The order of 2 forms of CH₂Mg, by two-sided energy bounds

A. H₂CMg is planar (yz), with C–Mg in that order along the twofold axis z. It has C–H = 1.09 Å, C–Mg = 1.95 Å and ∠HCMg = 117°. Its state is the lowest ¹A₁ in C₂v, from 5a₁² 2b₂² 6a₁² 2b₁².
B. H₂CMg is planar (yz), with C–Mg in that order along the twofold axis z. It has C–H = 1.10 Å, C–Mg = 2.09 Å and ∠HCMg = 125°. Its state is the lowest ³B₁ in C₂v, from 5a₁² 2b₂² 6a₁² 7a₁¹ 2b₁¹.

At each geometry Ĥ is the Coulomb Hamiltonian of 8 electrons (12 more are frozen) in 8 orbitals: the highest occupied orbitals of restricted Hartree–Fock in cc-pVTZ, and the virtual combinations that complete the ANO-RCC-MB space by largest overlap, less the highest 2. Its rounded integrals define a finite-basis problem, not the continuum one. Bound the energy differences, in mEh, from k Lanczos steps on each Hartree–Fock (HF) determinant. Bounds are rounded outwards. Widths are taken from the printed bounds; other table entries, intermediate steps and diagnostics use unrounded values.

As exceptions, Ritz differences, bounds on differences and percentages based on them come from bounds that are already rounded. The percentage after “at least” is rounded down.

Count each spectrum from its own HF energy (−238.484 Eh for A), so that the first Lanczos element is a₁ = 0. Later diagonal elements are a_k, and off-diagonal ones b_k. β is the second level rounded down, proved by an untimed Cholesky factorization of the whole matrix with its lowest state lifted. Percentages are the largest uncertified weights of excitations.
form | HF energy | states | second level | β | largest part of b₁² | b₁ | a₂ | b₂
A | 0 | 492 | 61% 2b₁² → 7a₁² | 44 | 22% 6a₁ 2b₁ → 7a₁ 3b₁ | 210.51 | 869.70 | 549.91
B | −99.53822 | 592 | 56% 6a₁ → 7a₁ | 134 | 18% 6a₁² → 8a₁² | 106.90 | 976.46 | 464.00

The lowest Ritz value U is an upper bound, and Temple's U − σ²/(β − U) a lower one. Lehmann's, the best from the same moments, is the lowest level after adding the diagonal element that makes β an eigenvalue. Take k = 2. For B, U = 976.46/2 − √(976.46²/4 + 106.90²) ≈ −11.57, with the residual σ = 464.00×11.57/√(106.90² + 11.57²) = 49.93, so Temple gives −11.57 − 49.93²/145.57 ≈ −28.7. Lehmann's extra element is 134 + 464.00²/(976.46 − 134 + 106.90²/134) = 366.1, which gives −25.4. For A, U = 869.70/2 − √(869.70²/4 + 210.51²) ≈ −48.27, with the residual σ = 549.91×48.27/√(210.51² + 48.27²) = 122.90, so Temple gives −48.27 − 122.90²/92.27 > −212.1. Lehmann's extra element is 44 + 549.91²/(869.70 − 44 + 210.51²/44) = 209.0, which gives −174.2.

To enclose the difference between A and B (uncertified, 47.39), start from that of the HF energies, add a bound on the first one's correlation energy, and subtract the opposite bound on the second's. The correlation energies shown use Lehmann's bound:
k | ms | correlation, B | correlation, A | Ritz difference (no bound) | Temple | Lehmann | width/difference
1 | 0.9 | [−85.3, 0] | [−1007.2, 0] | 99.5 | [−907.7, 184.9] | [−907.7, 184.9] | 23
2 | 2 | [−25.4, −11.5] | [−174.2, −48.2] | 62.8 | [−101.1, 80.1] | [−63.2, 76.8] | 3.0
3 | 2 | [−18.4, −13.9] | [−104.4, −59.4] | 54.04 | [−23.7, 61.6] | [9.0, 58.6] | 1.0
4 | 2 | [−16.9, −14.7] | [−83.8, −63.6] | 50.64 | [9.7, 55.8] | [30.4, 52.9] | 0.47
6 | 3 | [−16.12, −15.49] | [−72.0, −66.4] | 48.63 | [33.92, 51.10] | [43.02, 49.26] | 0.13
8 | 4 | [−15.95, −15.75] | [−69.3, −67.4] | 47.89 | [42.78, 48.62] | [45.98, 48.09] | 0.045
10 | 5 | [−15.904, −15.846] | [−68.37, −67.85] | 47.53 | [46.174, 47.815] | [47.014, 47.593] | 0.012
12 | 6 | [−15.887, −15.872] | [−68.14, −67.96] | 47.45 | [46.920, 47.499] | [47.270, 47.466] | 0.0041
16 | 7 | [−15.880, −15.878] | [−68.035, −68.017] | 47.40 | [47.340, 47.406] | [47.381, 47.402] | 0.00044

Against the uncertified −15.88 and −68.03, the printed upper bounds at k = 4 are off by 1.18 and 4.43, which cancel to 3.25 in their difference. In the enclosure they add, along with Lehmann's 1.02 and 15.77, to 22.4 before its own rounding. The first row to prove that A lies above B is k = 3. Correlation within this space lowers the difference by at least 52%.

form | largest weights (uncertified) | correlation, k = 16 | above B | kJ/mol | CCSD(T), kJ/mol
A | 87% RHF and 3.2% 6a₁ 2b₁ → 7a₁ 3b₁ | [−68.035, −68.017] | [47.381, 47.402] | [124.39, 124.46] | 108.5
B | 96% ROHF | [−15.880, −15.878] | 0 | 0 | 0

Another symmetry of the same spin was not excluded from lying lower at A. The last column, uncertified, correlates the valence electrons in all of cc-pVTZ. It puts A 13% below the middle of its interval, an effect of the small space that the bounds do not cover.